# A lower bound that keeps the on-site repulsion, by freezing one spin at a time: two Ge–H σ bonds of germane

Germane (GeH₄, SMILES [GeH4]). Bond lengths in Å: Ge–H2, Ge–H5 1.48. We keep 4 electrons in 4 atom-centred combinations of RHF/def2-SVP orbitals, and freeze the other 32. They are 1 = sp(Ge→H2), 2 = s(H2), 3 = sp(Ge→H5), 4 = s(H5). Only the Coulomb integrals (pp|qq) and the larger exchange integrals (pq|pq) are kept, and the mean field of the others is included in h.

H = Σ h_pq E_pq + ½ Σ (pq|rs) (E_pq E_rs − δ_qr E_ps), where E_pq = a†_p↑ a_q↑ + a†_p↓ a_q↓. It is defined by these rounded integrals, in units of 5 millihartree, with h_pq = h_qp and (pq|rs) = (qp|rs) = (rs|pq). Any others are zero.
h11 = −254, h22 = −277, h33 = −254, h44 = −277, h12 = −57, h13 = −10, h14 = −8, h23 = −8, h24 = −3, h34 = −56
(11|11) = 88, (11|22) = 77, (11|33) = 74, (11|44) = 56, (22|22) = 156, (22|33) = 56, (22|44) = 42, (33|33) = 88, (33|44) = 77, (44|44) = 156
(13|13) = 9

Proved bounds are rounded outwards, gaps and percentages come from the printed bounds, and a number after “at most” is rounded up. Means, estimates and other approximate numbers below are rounded one at a time, so a list of them can miss its exact total in the last digit, and one that shows as zero may just be small.

The aim is to bound the lowest energy E of 4 electrons from below, by an argument whose matrices have only one row for each orbital. Write n1 = E_11, T12 = E_12 + E_21 and so on, and |A|² = A†A.

## A trial state

For an upper bound use a Gutzwiller state ψ. Start from the determinant with these molecular orbitals, given as unnormalized combinations of orbitals 1 to 4:
two electrons in each of (15, 20, 1, 0) and (1, 0, 14, 20)
Expand it in occupations of the original orbitals, and multiply each term by g_p for every doubly occupied p, with g = (1, 0.7, 1, 0.65).
Summing exactly over its 36 determinants gives, for the occupations and the main hops,
⟨n1⟩ ≈ 0.91, ⟨n2⟩ ≈ 1.09, ⟨n3⟩ ≈ 0.89, ⟨n4⟩ ≈ 1.11, ⟨T12⟩ ≈ 1.96, ⟨T13⟩ ≈ 0.14, ⟨T34⟩ ≈ 1.94
The one-electron part of H has the mean −1287.9239 and the repulsion 415.9332, both rounded up, so E ≤ −871.99.

## Dropping the fluctuations

Measure the charges from round values near their means, δn = n − (0.9, 1.1, 0.9, 1.1), and let W = ½ Σ (pp|qq) δn_p δn_q, summed over all p and q. Each exchange integral contributes ½ (pq|pq)(T_pq² − n_p − n_q) to H. Centre its square in the same way, and let
X = 4.5(T13 − 0.1)²
Then
H − W − X = −634.185 − 10.4 n1 − 17.5 n2 − 10.4 n3 − 17.5 n4 − 57 T12 − 9.1 T13 − 8 T14 − 8 T23 − 3 T24 − 56 T34
Call the matrix of this one-electron operator F. Its eigenvalues, rounded down and checked exactly, are −84.52, −56.84, 40.97 and 44.57. The Coulomb matrix (pp|qq) is positive definite, so dropping W and X and filling the lowest levels gives Onsager's bound, E ≥ −634.185 − 2·84.52 − 2·56.84 = −916.905.

That is about 44.92 below the upper bound, and ⟨W⟩ in ψ accounts for 36.11 of it, because hopping keeps the charges fluctuating:
⟨δn1²⟩ ≈ 0.41, ⟨δn2²⟩ ≈ 0.41, ⟨δn3²⟩ ≈ 0.39, ⟨δn4²⟩ ≈ 0.39

## How much on-site repulsion can be kept

The next argument can handle on-site terms ½ u_p δn_p², so take as much of them out of W as leaves the rest a sum of squares. Then Σ u_p c_p² can't exceed Σ (pp|qq) c_p c_q for any charges c that add up to zero. The tightest limits from moving one charge between two orbitals, along with the tightest for each orbital, are
u1 + u2 ≤ 90, u1 + u3 ≤ 28, u3 + u4 ≤ 90
W is smallest on a pattern of charges near c = (4, −1, −4, 1), which gives the limit 16 u1 + u2 + 16 u3 + u4 ≤ 340.
Each unit of u_p gains about ½ ⟨δn_p²⟩, and the estimates here use unrounded values. Equal values can go up to about 9.8, for an estimated gain of 7.8. By this estimate, it is better to spend where the fluctuation is largest for its coefficient in these limits. Within the limits from every possible c, we maximize a weighted sum of the √(u_p + ū), where ū is the limit for equal values. We try weighting by the fluctuations, and then by how fast each u_p raises the next argument's bound, and keep the u with the higher bound. Tuning numerically gives
u = (0, 78, 0, 78), with an estimated gain of 31.2.
With these values, the rest of W is smallest on a pattern of charges near c = (2, −1, −2, 1), which gives the limit 4 u1 + u2 + 4 u3 + u4 ≤ 172.
The δn add up to zero, so eliminate δn4 from W′ = W − ½ Σ u_p δn_p² and complete the square in each of the others in turn. The weights are about 27, 5.9 and 1.6, all positive, so W′ ≥ 0, and dropping it leaves a Hubbard model.

## Freezing one spin at a time

Let z_p = n_p − 1 and s_pσ = 2 a†_pσ a_pσ − 1, which is ±1. Then ½ u_p z_p² = Δ_p (1 + s_p↑ s_p↓), with Δ = u/4. Following Langer and Mattis, give half of this interaction to each spin. The up electrons then move in a potential ±Δ_p that the down electrons set:
K↑ = Σ M_pq (a†_p↑ a_q↑ − ½ δ_pq), with M_pq = f_pq + δ_pq Δ_p s_p↓,
and likewise for K↓. Off the diagonal, f = F. On it, f_pp = F_pp − u_p z̄_p − μ − v_p, where z̄ = z − δn is roughly the mean of z, and μ is a chemical potential, which is tuned, and usually puts zero between the filled and empty eigenvalues of f, or near a half-filled one. The terms v_p z_p are held back to cancel ones that the squares will produce, so v is adjusted to match those, both before and after the squares are rounded. Take
Δ = (0, 19.5, 0, 19.5)
z̄ = (−0.1, 0.1, −0.1, 0.1)
μ = −10
v = (0, −2.4, 0, −2.2)
Then f has the diagonal (−0.4, −12.9, −0.4, −13.1). The constant gains tr F + Σ Δ + ½ Σ u z̄² + μ Σ z, and becomes −634.185 − 55.8 + 39 + 0.78 = −650.205. So
H ≥ K↑ + K↓ − 650.205 − 2.4 z2 − 2.2 z4

For two vectors χ and φ, let C = Σ χ_p a_p↑ and B = Σ (Mφ)_p a_p↑. The s_p↓ commute with every a_q↑, so B†B + BB† is just |Mφ|², and the terms with six fermion operators cancel between these two squares:
|wC + B|² + |wC† − B†|² = w² |χ|² + |Mφ|² + w ([C†, B] + [B†, C])
If the χ and φ run over dual bases, the commutators add up to 4K↑. Since s² = 1, |Mφ|² = φ·Qφ + 2 Σ Δ_p φ_p (fφ)_p s_p↓, where Q = f² + Δ². So, dividing by 4w and adding the two spins,
K↑ + K↓ ≥ −Σ (w |χ|² + φ·Qφ/w)/2 − Σ r_p z_p, with r_p = Δ_p Σ φ_p (fφ)_p/w,
where the unlabelled sums run over the basis, and each member has its own w > 0. Call the first sum the cost. The lower triangle of Q, rounded, is
1: 3396
2: 855, 3869
3: 911, 793, 3283
4: 789, 982, 853, 3761

## Choosing the basis

The simplest choice makes χ = φ each orbital in turn, with w = √Q_pp. The cost is then about 58.3 + 62.2 + 57.3 + 61.3 = 239.1, which would give about −889.3 if the terms in z still cancelled. That wastes the off-diagonal part of Q. Replacing the basis vector φ⁽ᵏ⁾ by φ⁽ᵏ⁾ − x φ⁽ʲ⁾, and χ⁽ʲ⁾ by χ⁽ʲ⁾ + x χ⁽ᵏ⁾, keeps the bases dual. To second order it is best at x = Q_jk/(w_j (w_j + w_k)), where it gains Q_jk²/(2 w_j w_k (w_j + w_k)). These are the pairs with a Q_jk that is not rounded to zero, or the twelve largest if there are more, worked out from the unrounded Q.

| j, k | x | estimated gain |
| --- | --- | --- |
| 1, 2 | 0.12 | 0.84 |
| 1, 3 | 0.14 | 1.08 |
| 1, 4 | 0.11 | 0.73 |
| 2, 3 | 0.11 | 0.74 |
| 2, 4 | 0.13 | 1.02 |
| 3, 4 | 0.13 | 0.87 |

No basis can bring the cost below the trace of √Q, which is about 234.6. That is reached when Σ w χχᵀ = √Q, so take the χ from completing squares in √Q, which to first order gives the x above. We choose the basis before the last adjustment of v, and so with a Q slightly different from the one shown. The dual vectors φ form a triangular matrix. Round it to one decimal, move entries below its diagonal by 0.1 where that lowers the cost, and drop those that gain almost nothing. The χ are then the exact duals of the φ, and are shown rounded. Each w is near √(φ·Qφ/|χ|²), and each cost (w |χ|² + φ·Qφ/w)/2 is rounded up.

| φ | χ | φ·Qφ | w | cost |
| --- | --- | --- | --- | --- |
| (1, 0, 0, 0) | (1, 0.1, 0.11, 0.121) | 3396 | 57 | 59.34 |
| (−0.1, 1, 0, 0) | (0, 1, 0.1, 0.11) | 3731.6 | 60 | 61.76 |
| (−0.1, −0.1, 1, 0) | (0, 0, 1, 0.1) | 3032 | 55 | 55.34 |
| (−0.1, −0.1, −0.1, 1) | (0, 0, 0, 1) | 3393 | 58 | 58.25 |

They give r ≈ (0.00, −2.47, 0.00, −2.15). Since |z_p| ≤ 1, what is left of Σ (v_p − r_p) z_p is at least −0.12. Hence
E ≥ −650.205 − 59.34 − 61.76 − 55.34 − 58.25 − 0.12 = −885.015
which closes 71% of the gap between Onsager's bound and the upper bound.

## Where the slack is

The lower bound is at most 13.03 below the upper bound. Evaluating each nonnegative part in ψ shows where that slack lies.

| part | slack |
| --- | --- |
| W′, the repulsion that was dropped | 4.89 |
| X, the exchange squares | 4.44 |
| the squares of the first row | 0.92 |
| the squares of the second row | 0.75 |
| the squares of the third row | 1.27 |
| the squares of the fourth row | 0.62 |
| rounding, and the leftover terms in z | 0.13 |
| rounding of the total and of the rows above | 0.01 |

## Result

So, rounding outwards, −885.02 ≤ E ≤ −871.99 is proved for this Hamiltonian. The window is 13.03 wide (about 65 millihartree). Diagonalizing in floating point gives E ≈ −872.20, which isn't part of the proof.

# The same method for two Ge–H σ bonds of germane with its Ge–H5 bond stretched to 1.90 Å

Germane (GeH₄, SMILES [GeH4]), with its Ge–H5 bond stretched from 1.48 to 1.90 Å. Bond lengths in Å: Ge–H2 1.48. We keep 4 electrons in 4 atom-centred combinations of RHF/def2-SVP orbitals, and freeze the other 32. They are 1 = sp(Ge→H2), 2 = s(H2), 3 = sp(Ge→H5), 4 = s(H5). Only the Coulomb integrals (pp|qq) and the larger exchange integrals (pq|pq) are kept, and the mean field of the others is included in h.

H = Σ h_pq E_pq + ½ Σ (pq|rs) (E_pq E_rs − δ_qr E_ps), where E_pq = a†_p↑ a_q↑ + a†_p↓ a_q↓. It is defined by these rounded integrals, in units of 5 millihartree, with h_pq = h_qp and (pq|rs) = (qp|rs) = (rs|pq). Any others are zero.
h11 = −247, h22 = −273, h33 = −248, h44 = −251, h12 = −57, h13 = −11, h14 = −5, h23 = −4, h24 = −3, h34 = −35
(11|11) = 89, (11|22) = 77, (11|33) = 72, (11|44) = 48, (22|22) = 156, (22|33) = 54, (22|44) = 38, (33|33) = 86, (33|44) = 66, (44|44) = 140
(13|13) = 8

The aim is to bound the lowest energy E of 4 electrons from below, by an argument whose matrices have only one row for each orbital.

## A trial state

For an upper bound use a Gutzwiller state ψ. Start from the determinant with these molecular orbitals, given as unnormalized combinations of orbitals 1 to 4:
two electrons in each of (15, 20, 1, 0) and (1, −1, 14, 20)
Expand it in occupations of the original orbitals, and multiply each term by g_p for every doubly occupied p, with g = (1, 0.7, 0.9, 0.6).
Summing exactly over its 36 determinants gives, for the occupations and the main hops,
⟨n1⟩ ≈ 0.91, ⟨n2⟩ ≈ 1.10, ⟨n3⟩ ≈ 0.89, ⟨n4⟩ ≈ 1.11, ⟨T12⟩ ≈ 1.95, ⟨T13⟩ ≈ 0.19, ⟨T34⟩ ≈ 1.89
The one-electron part of H has the mean −1200.87 and the repulsion 387.33, both rounded up, so E ≤ −813.54.

## Dropping the fluctuations

Measure the charges from round values near their means, δn = n − (0.9, 1.1, 0.9, 1.1), and let W = ½ Σ (pp|qq) δn_p δn_q, summed over all p and q. Each exchange integral contributes ½ (pq|pq)(T_pq² − n_p − n_q) to H. Centre its square in the same way, and let
X = 4(T13 − 0.2)²
Then
H − W − X = −596.965 − 13.1 n1 − 19.7 n2 − 20.8 n3 − 22.6 n4 − 57 T12 − 9.4 T13 − 5 T14 − 4 T23 − 3 T24 − 35 T34
Its eigenvalues, rounded down and checked exactly, are −78.69, −51.78, 13.27 and 40.98. The Coulomb matrix (pp|qq) is positive definite, so dropping W and X and filling the lowest levels gives Onsager's bound, E ≥ −596.965 − 2·78.69 − 2·51.78 = −857.905.

That is about 44.37 below the upper bound, and ⟨W⟩ in ψ accounts for 35.25 of it, because hopping keeps the charges fluctuating:
⟨δn1²⟩ ≈ 0.41, ⟨δn2²⟩ ≈ 0.41, ⟨δn3²⟩ ≈ 0.35, ⟨δn4²⟩ ≈ 0.35

## How much on-site repulsion can be kept

The next argument can handle on-site terms ½ u_p δn_p², so take as much of them out of W as leaves the rest a sum of squares. Then Σ u_p c_p² can't exceed Σ (pp|qq) c_p c_q for any charges c that add up to zero. The tightest limits from moving one charge between two orbitals, along with the tightest for each orbital, are
u1 + u2 ≤ 91, u1 + u3 ≤ 31, u3 + u4 ≤ 94
W is smallest on a pattern of charges near c = (4, −1, −4, 1), which gives the limit 16 u1 + u2 + 16 u3 + u4 ≤ 388.
Equal values can go up to about 11.2, for an estimated gain of 8.6. Tuning numerically gives
u = (2, 74, 0, 78), with an estimated gain of 29.2.
With these values, the rest of W is smallest on a pattern of charges near c = (3, −2, −3, 2), which gives the limit 9 u1 + 4 u2 + 9 u3 + 4 u4 ≤ 667.
The δn add up to zero, so eliminate δn4 from W′ = W − ½ Σ u_p δn_p² and complete the square in each of the others in turn. The weights are about 27, 7.5 and 2.1, all positive, so W′ ≥ 0, and dropping it leaves a Hubbard model.

## Freezing one spin at a time

Take
Δ = (0.5, 18.5, 0, 19.5)
z̄ = (−0.1, 0.1, −0.1, 0.1)
μ = −19
v = (0.1, −2.1, 0, −2.4)
Then f has the diagonal (6, −6, −1.8, −9). The constant gains tr F + Σ Δ + ½ Σ u z̄² + μ Σ z, and becomes −596.965 − 76.2 + 38.5 + 0.77 = −633.895. So
H ≥ K↑ + K↓ − 633.895 + 0.1 z1 − 2.1 z2 − 2.4 z4

The lower triangle of Q, rounded, is
1: 3399
2: 53, 3652
3: 364, 672, 1333
4: 515, 470, 437, 1720

## Choosing the basis

The simplest choice makes χ = φ each orbital in turn, with w = √Q_pp. The cost is then about 58.3 + 60.4 + 36.5 + 41.5 = 196.7, which would give about −830.6 if the terms in z still cancelled. That wastes the off-diagonal part of Q. These are the pairs with a Q_jk that is not rounded to zero, or the twelve largest if there are more, worked out from the unrounded Q.

| j, k | x | estimated gain |
| --- | --- | --- |
| 1, 2 | 0.01 | 0.00 |
| 1, 3 | 0.07 | 0.33 |
| 1, 4 | 0.09 | 0.55 |
| 2, 3 | 0.11 | 1.06 |
| 2, 4 | 0.08 | 0.43 |
| 3, 4 | 0.15 | 0.81 |

No basis can bring the cost below the trace of √Q, which is about 193.8. That is reached when Σ w χχᵀ = √Q, so take the χ from completing squares in √Q, which to first order gives the x above.

| φ | χ | φ·Qφ | w | cost |
| --- | --- | --- | --- | --- |
| (1, 0, 0, 0) | (1, 0, 0.1, 0.11) | 3398.6 | 58 | 58.94 |
| (0, 1, 0, 0) | (0, 1, 0.1, 0.11) | 3652 | 60 | 61.1 |
| (−0.1, −0.1, 1, 0) | (0, 0, 1, 0.1) | 1197 | 34 | 34.78 |
| (−0.1, −0.1, −0.1, 1) | (0, 0, 0, 1) | 1541.4 | 39 | 39.27 |

They give r ≈ (0.057, −2.151, 0.000, −2.350). Since |z_p| ≤ 1, what is left of Σ (v_p − r_p) z_p is at least −0.15. Hence
E ≥ −633.895 − 58.94 − 61.1 − 34.78 − 39.27 − 0.15 = −828.135
which closes 67% of the gap between Onsager's bound and the upper bound.

## Where the slack is

The lower bound is at most 14.60 below the upper bound.

| part | slack |
| --- | --- |
| W′, the repulsion that was dropped | 6.04 |
| X, the exchange squares | 3.93 |
| the squares of the first row | 1.01 |
| the squares of the second row | 0.66 |
| the squares of the third row | 1.60 |
| the squares of the fourth row | 1.18 |
| rounding, and the leftover terms in z | 0.16 |
| rounding of the total and of the rows above | 0.02 |

## Result

So, rounding outwards, −828.14 ≤ E ≤ −813.54 is proved for this Hamiltonian. The window is 14.60 wide (about 73 millihartree). Diagonalizing in floating point gives E ≈ −813.93, which isn't part of the proof.

# The same method for two Ge–H σ bonds of germane with its Ge–H5 bond stretched to 3.05 Å

Germane (GeH₄, SMILES [GeH4]), with its Ge–H5 bond stretched from 1.48 to 3.05 Å. Bond lengths in Å: Ge–H2 1.48. We keep 4 electrons in 4 atom-centred combinations of RHF/def2-SVP orbitals, and freeze the other 32. They are 1 = sp(Ge→H2), 2 = s(H2), 3 = sp(Ge→H5), 4 = s(H5). Only the Coulomb integrals (pp|qq) and the larger exchange integrals (pq|pq) are kept, and the mean field of the others is included in h.

H = Σ h_pq E_pq + ½ Σ (pq|rs) (E_pq E_rs − δ_qr E_ps), where E_pq = a†_p↑ a_q↑ + a†_p↓ a_q↓. It is defined by these rounded integrals, in units of 5 millihartree, with h_pq = h_qp and (pq|rs) = (qp|rs) = (rs|pq). Any others are zero.
h11 = −234, h22 = −263, h33 = −220, h44 = −204, h12 = −57, h13 = −10, h14 = −1, h23 = 2, h24 = −1, h34 = −12
(11|11) = 91, (11|22) = 78, (11|33) = 68, (11|44) = 34, (22|22) = 156, (22|33) = 52, (22|44) = 29, (33|33) = 76, (33|44) = 44, (44|44) = 117
(13|13) = 7

The aim is to bound the lowest energy E of 4 electrons from below, by an argument whose matrices have only one row for each orbital.

## A trial state

For an upper bound use a Gutzwiller state ψ. Start from the determinant with these molecular orbitals, given as unnormalized combinations of orbitals 1 to 4:
two electrons in each of (37, 50, 2, −1) and (1, −1, 15, 50)
Expand it in occupations of the original orbitals, and multiply each term by g_p for every doubly occupied p, with g = (1, 0.65, 1, 0.15).
Summing exactly over its 36 determinants gives, for the occupations and the main hops,
⟨n1⟩ ≈ 0.93, ⟨n2⟩ ≈ 1.07, ⟨n3⟩ ≈ 0.93, ⟨n4⟩ ≈ 1.07, ⟨T12⟩ ≈ 1.94, ⟨T13⟩ ≈ 0.18, ⟨T34⟩ ≈ 1.36
The one-electron part of H has the mean −1050.83 and the repulsion 326.42, both rounded up, so E ≤ −724.41.

## Dropping the fluctuations

Measure the charges from round values near their means, δn = n − (0.9, 1.1, 0.9, 1.1), and let W = ½ Σ (pp|qq) δn_p δn_q, summed over all p and q. Each exchange integral contributes ½ (pq|pq)(T_pq² − n_p − n_q) to H. Centre its square in the same way, and let
X = 3.5(T13 − 0.2)²
Then
H − W − X = −529.03 − 16.7 n1 − 20.5 n2 − 26.3 n3 − 31.7 n4 − 57 T12 − 8.6 T13 − T14 + 2 T23 − T24 − 12 T34
Its eigenvalues, rounded down and checked exactly, are −76.21, −41.14, −17.2 and 39.33. The Coulomb matrix (pp|qq) is positive definite, so dropping W and X and filling the lowest levels gives Onsager's bound, E ≥ −529.03 − 2·76.21 − 2·41.14 = −763.73.

That is about 39.32 below the upper bound, and ⟨W⟩ in ψ accounts for 25.48 of it, because hopping keeps the charges fluctuating:
⟨δn1²⟩ ≈ 0.40, ⟨δn2²⟩ ≈ 0.39, ⟨δn3²⟩ ≈ 0.15, ⟨δn4²⟩ ≈ 0.14

## How much on-site repulsion can be kept

The next argument can handle on-site terms ½ u_p δn_p², so take as much of them out of W as leaves the rest a sum of squares. Then Σ u_p c_p² can't exceed Σ (pp|qq) c_p c_q for any charges c that add up to zero. The tightest limits from moving one charge between two orbitals, along with the tightest for each orbital, are
u1 + u2 ≤ 91, u1 + u3 ≤ 31, u3 + u4 ≤ 105
W is smallest on a pattern of charges near c = (4, −1, −4, 1), which gives the limit 16 u1 + u2 + 16 u3 + u4 ≤ 423.
Equal values can go up to about 12.1, for an estimated gain of 6.5. Tuning numerically gives
u = (6, 72, 0, 84), with an estimated gain of 21.3.
With these values, the rest of W is smallest on a pattern of charges near c = (3, −2, −2, 1), which gives the limit 9 u1 + 4 u2 + 4 u3 + u4 ≤ 440.
The δn add up to zero, so eliminate δn4 from W′ = W − ½ Σ u_p δn_p² and complete the square in each of the others in turn. The weights are about 25, 6.5 and 1.3, all positive, so W′ ≥ 0, and dropping it leaves a Hubbard model.

## Freezing one spin at a time

Take
Δ = (1.5, 18, 0, 21)
z̄ = (−0.1, 0.1, −0.1, 0.1)
μ = −28
v = (0.2, −1.5, 0, −5)
Then f has the diagonal (11.7, 1.8, 1.7, −7.1). The constant gains tr F + Σ Δ + ½ Σ u z̄² + μ Σ z, and becomes −529.03 − 95.2 + 40.5 + 0.81 = −582.92. So
H ≥ K↑ + K↓ − 582.92 + 0.2 z1 − 1.5 z2 − 5 z4

The lower triangle of Q, rounded, is
1: 3463
2: −786, 3581
3: −217, 509, 225
4: 156, 38, 71, 637

## Choosing the basis

The simplest choice makes χ = φ each orbital in turn, with w = √Q_pp. The cost is then about 58.8 + 59.8 + 15.0 + 25.2 = 158.8, which would give about −741.7 if the terms in z still cancelled. That wastes the off-diagonal part of Q. These are the pairs with a Q_jk that is not rounded to zero, or the twelve largest if there are more, worked out from the unrounded Q.

| j, k | x | estimated gain |
| --- | --- | --- |
| 1, 2 | −0.11 | 0.74 |
| 1, 3 | −0.05 | 0.36 |
| 1, 4 | 0.03 | 0.10 |
| 2, 3 | 0.11 | 1.93 |
| 2, 4 | 0.01 | 0.01 |
| 3, 4 | 0.12 | 0.17 |

No basis can bring the cost below the trace of √Q, which is about 155.6. That is reached when Σ w χχᵀ = √Q, so take the χ from completing squares in √Q, which to first order gives the x above.

| φ | χ | φ·Qφ | w | cost |
| --- | --- | --- | --- | --- |
| (1, 0, 0, 0) | (1, −0.1, −0.01, 0) | 3463 | 59 | 59.15 |
| (0.1, 1, 0, 0) | (0, 1, 0.1, 0.01) | 3458.7 | 59 | 59.11 |
| (0, −0.1, 1, 0) | (0, 0, 1, 0.1) | 158.8 | 13 | 12.68 |
| (0, 0, −0.1, 1) | (0, 0, 0, 1) | 625.4 | 25 | 25.01 |

They give r ≈ (0.156, −1.442, 0.000, −4.956). Since |z_p| ≤ 1, what is left of Σ (v_p − r_p) z_p is at least −0.15. Hence
E ≥ −582.92 − 59.15 − 59.11 − 12.68 − 25.01 − 0.15 = −739.02
which closes 63% of the gap between Onsager's bound and the upper bound.

## Where the slack is

The lower bound is at most 14.61 below the upper bound.

| part | slack |
| --- | --- |
| W′, the repulsion that was dropped | 4.18 |
| X, the exchange squares | 3.46 |
| the squares of the first row | 1.16 |
| the squares of the second row | 0.33 |
| the squares of the third row | 4.16 |
| the squares of the fourth row | 1.15 |
| rounding, and the leftover terms in z | 0.15 |
| rounding of the total and of the rows above | 0.02 |

## Result

So −739.02 ≤ E ≤ −724.41 is proved for this Hamiltonian. The window is 14.61 wide (about 73 millihartree). Diagonalizing in floating point gives E ≈ −724.62, which isn't part of the proof.